Rydberg blockade on a 5×5 array, at detuning Δ = 4

25 atoms sit on a square grid of spacing 1:
  1  2  3  4  5
  6  7  8  9 10
 11 12 13 14 15
 16 17 18 19 20
 21 22 23 24 25
A radius of 2.1 blockades 102 pairs. No such pair may be doubly excited. In units of half the Rabi frequency, H = −Σ σˣᵢ − Δk on the allowed configurations, where k counts excited atoms and Δ = 4. Bound the lowest energy E₀.

Bounds, including those on Hψ/ψ, ⟨k⟩ and the cliques' levels, are rounded outwards (lower ones down, upper ones up). Widths come from the printed bounds.

Keeping the blockade only inside the cliques {1,2,3,7}, {4,5,9,10}, {6,11,16}, {8,12,13,14,18}, {15,19,20,25}, {17,21,22,23}, {24} enlarges the space, which can only lower the energy. Each clique is then a superatom whose drive grows as √size, with lowest level −(4 + √(16 + 4×5))/2 = −5, −(4 + √(16 + 4×4))/2 > −4.829, −(4 + √(16 + 4×3))/2 > −4.646 and −(4 + √(16 + 4×1))/2 > −4.237, so E₀ ≥ −5 − 4×4.829 − 4.646 − 4.237 = −33.199.

Off-diagonal elements are ≤ 0, so E₀ ≥ min Hψ/ψ for any ψ > 0 (Barta). The N(k) configurations with k excitations leave at most F(k) atoms free to be excited. Take ψ = 1.16ᵏ. Then Hψ/ψ (last column) is lowest for an excited set that leaves the most free:
k | N | such a set | its free atoms | F | −k/1.16 − 4k − 1.16F ≥
0 | 1 | {} | {1…25} | 25 | −29
1 | 25 | {1} | {4,5,8,9,10,12…25} | 19 | −26.91
2 | 198 | {1,5} | {8,12,13,14,16…25} | 14 | −25.97
3 | 598 | {1,5,8} | {16,17,19…25} | 9 | −25.03
4 | 642 | {1,4,12,21} | {15,19,20,24,25} | 5 | −25.25
5 | 187 | {1,4,12,15,21} | {24} | 1 | −25.48
6 | 4 | {1,4,12,15,21,24} | {} | 0 | −29.18
So this ψ gives E₀ ≥ −29.18. From above, ψ = 29ᵏ weights the rows by N×841ᵏ, mostly k = 5 (5.26%) and k = 6 (94.71%). The unrounded weights give ⟨k⟩ ≥ 5.946, so E₀ ≤ −(4 + 2/29)⟨k⟩ ≤ −24.19.

Now let ψ be any function of k. Barta gives E₀ ≥ −26.22 if every ratio r(k) = ψ(k+1)/ψ(k) has F(k)r(k) ≤ 26.22 − 4k − k/r(k−1). Rounding each down:
  r(0) = 26.22/25 → 1.048
  r(1) = (26.22 − 4 − 1/1.048)/19 → 1.119
  r(2) = (26.22 − 8 − 2/1.119)/14 → 1.173
  r(3) = (26.22 − 12 − 3/1.173)/9 → 1.295
  r(4) = (26.22 − 16 − 4/1.295)/5 → 1.426
  r(5) = (26.22 − 20 − 5/1.426)/1 → 2.713
and finally 26.22 − 24 − 6/2.713 ≈ 0.0084 ≥ 0. This is a tridiagonal eigenproblem with squared off-diagonals (k+1)F(k) = 25, 38, 42, 36, 25, 6. Rayleigh's upper bound replaces F(k) by its mean (k+1)N(k+1)/N(k), giving 25, 2²×198/25 ≈ 31.7, 3²×598/198 ≈ 27.2, 4²×642/598 ≈ 17.2, 5²×187/642 ≈ 7.28, 6²×4/187 ≈ 0.770.

Or each excited atom brings its own factor:
atoms | neighbours | factor | true occupation ≈
1, 5, 21, 25 | 1: {2,3,6,7,11} | 1.76 | 0.47
2, 4, 6, 10, 16, 20, 22, 24 | 2: {1,3,4,6,7,8,12} | 1.27 | 0.24
3, 11, 15, 23 | 3: {1,2,4,5,7,8,9,13} | 1.27 | 0.24
7, 9, 17, 19 | 7: {1,2,3,6,8,9,11,12,13,17} | 0.19 | 0.0002
8, 12, 14, 18 | 8: {2,3,4,6,7,9,10,12,13,14,18} | 1.25 | 0.24
13 | 13: {3,7,8,9,11,12,14,15,17,18,19,23} | 0.19 | 0.0002
Of the 1655 configurations, none is worse than the first of these three:
  {3,10,11,19,22} excited, none free: −20 − 4/1.27 − 1/0.19 ≥ −28.413
  {3,6,10,19,22} excited, none free: −20 − 4/1.27 − 1/0.19 ≥ −28.413
  {4,6,13,20,22} excited, none free: −20 − 4/1.27 − 1/0.19 ≥ −28.413
So E₀ ≥ −28.413, against −29.18 with one factor.

Barta's and Rayleigh's bounds, each optimized separately, with parameters counted after symmetry and widths relative to the 1.4271 that driving provably gains below −24:
  ψ(k), from the two tridiagonal eigenvalues (6 parameters): [−26.2156, −24.2452], 138%
  a factor per excited atom (6 parameters): [−28.2922, −24.4661], 268%
  × a function of k (11 parameters): [−25.9435, −24.4928], 102%
  × a factor per free atom (17 parameters, 0.1 s): [−25.5831, −25.2641], 22%
  × pair factors at distance 2 in the blockade graph (36 parameters, 0.2 s): [−25.4899, −25.3992], 6.4%
  eigenvector (all 1655 configurations): [−25.4272, −25.4271]

Eigenvectors also give E₀ ≥ −24.0145 at Δ = 3.75 and −26.8494 at 4.25. By concavity in Δ, the ground state's ⟨k⟩ lies between 4(25.4271 − 24.0145) = 5.6504 and 4(26.8494 − 25.4271) = 5.6892. So a measurement finds one of the 4 maximum independent sets with probability ≥ ⟨k⟩ − 5 ≥ 0.6504 (numerically 0.71).